Testing the pair occupations of four fermion modes

Let pᵢ = ⟨nᵢ⟩ and pᵢⱼ = ⟨nᵢnⱼ⟩, in percent. Does any state, with any mixture of particle numbers, have these values?
  (a) p₁ = 50, p₂ = 56, p₃ = 74, p₄ = 78, p₁₂ = 18, p₁₃ = 50, p₁₄ = 38, p₂₃ = 30, p₂₄ = 46, p₃₄ = 62
  (b) p₁ = 40, p₂ = 44, p₃ = 34, p₄ = 40, p₁₂ = 12, p₁₃ = 12, p₁₄ = 30, p₂₃ = 22, p₂₄ = 22, p₃₄ = 22
  (c) p₁ = 30, p₂ = 40, p₃ = 50, p₄ = 45, p₁₂ = 20, p₁₃ = 5, p₁₄ = 25, p₂₃ = 15, p₂₄ = 20, p₃₄ = 35
  (d) p₁ = 55, p₂ = 40, p₃ = 25, p₄ = 75, p₁₂ = 20, p₁₃ = 15, p₁₄ = 35, p₂₃ = 25, p₂₄ = 20, p₃₄ = 10

(a) A two-body density matrix must obey the N-representability conditions D, G and Q. Their diagonal parts say that a pair's four outcomes have nonnegative probabilities, pᵢⱼ, pᵢ − pᵢⱼ, pⱼ − pᵢⱼ and 100 − pᵢ − pⱼ + pᵢⱼ:
modes | both | first only | second only | neither
1 2 | 18 | 32 | 38 | 12
1 3 | 50 | 0 | 24 | 26
1 4 | 38 | 12 | 40 | 10
2 3 | 30 | 26 | 44 | 0
2 4 | 46 | 10 | 32 | 12
3 4 | 62 | 12 | 16 | 10
For three modes, the unknown ⟨nᵢnⱼnₖ⟩ cancels between opposite outcomes. All three agree with probability 100 − pᵢ − pⱼ − pₖ + pᵢⱼ + pᵢₖ + pⱼₖ (the T1 condition), and i alone differs with pᵢ − pᵢⱼ − pᵢₖ + pⱼₖ (T2):
modes | agree | each alone differs
1 2 3 | 18 | 12, 58, 12
1 2 4 | 18 | 40, 30, 12
1 3 4 | 48 | 24, 0, 28
2 3 4 | 30 | 42, 28, 0

All pass, and a mixture of occupations has these values: 12% 0011, 10% 0100, 16% 0101, 12% 0111, 12% 1010, 20% 1011, 18% 1111.

(b) For pairs:
modes | both | first only | second only | neither
1 2 | 12 | 28 | 32 | 28
1 3 | 12 | 28 | 22 | 38
1 4 | 30 | 10 | 10 | 50
2 3 | 22 | 22 | 12 | 44
2 4 | 22 | 22 | 18 | 38
3 4 | 22 | 12 | 18 | 48
For triples:
modes | agree | each alone differs
1 2 3 | 28 | 38, 22, 12
1 2 4 | 40 | 20, 40, 0
1 3 4 | 50 | 20, 30, 0
2 3 4 | 48 | 22, 12, 18

All pass, and a mixture of occupations has these values: 16% 0000, 12% 0010, 22% 0100, 10% 0111, 10% 1000, 18% 1001, 12% 1111.

(c) For pairs:
modes | both | first only | second only | neither
1 2 | 20 | 10 | 20 | 50
1 3 | 5 | 25 | 45 | 25
1 4 | 25 | 5 | 20 | 50
2 3 | 15 | 25 | 35 | 25
2 4 | 20 | 20 | 25 | 35
3 4 | 35 | 15 | 10 | 40
For triples:
modes | agree | each alone differs
1 2 3 | 20 | 20, 10, 50
1 2 4 | 50 | 5, 25, 20
1 3 4 | 40 | 35, 35, −10
2 3 4 | 35 | 40, 20, 5

The negative entry for modes 1, 3 and 4 rules them out. In another form, X = n₁ + n₃ − n₄ is a whole number, so X(X − 1)/2 ≥ 0. As n² = n, its mean in percent would be
  p₄ + p₁₃ − p₁₄ − p₃₄ = 45 + 5 − 25 − 35 = −10,
so no state has these values.

(d) For pairs:
modes | both | first only | second only | neither
1 2 | 20 | 35 | 20 | 25
1 3 | 15 | 40 | 10 | 35
1 4 | 35 | 20 | 40 | 5
2 3 | 25 | 15 | 0 | 60
2 4 | 20 | 20 | 55 | 5
3 4 | 10 | 15 | 65 | 10
For triples:
modes | agree | each alone differs
1 2 3 | 40 | 45, 10, 5
1 2 4 | 5 | 20, 35, 40
1 3 4 | 5 | 15, 35, 45
2 3 4 | 15 | 5, 10, 70

All pass, and a mixture of occupations has these values: 5% 0000, 20% 0001, 10% 0101, 10% 0111, 35% 1001, 5% 1100, 15% 1110.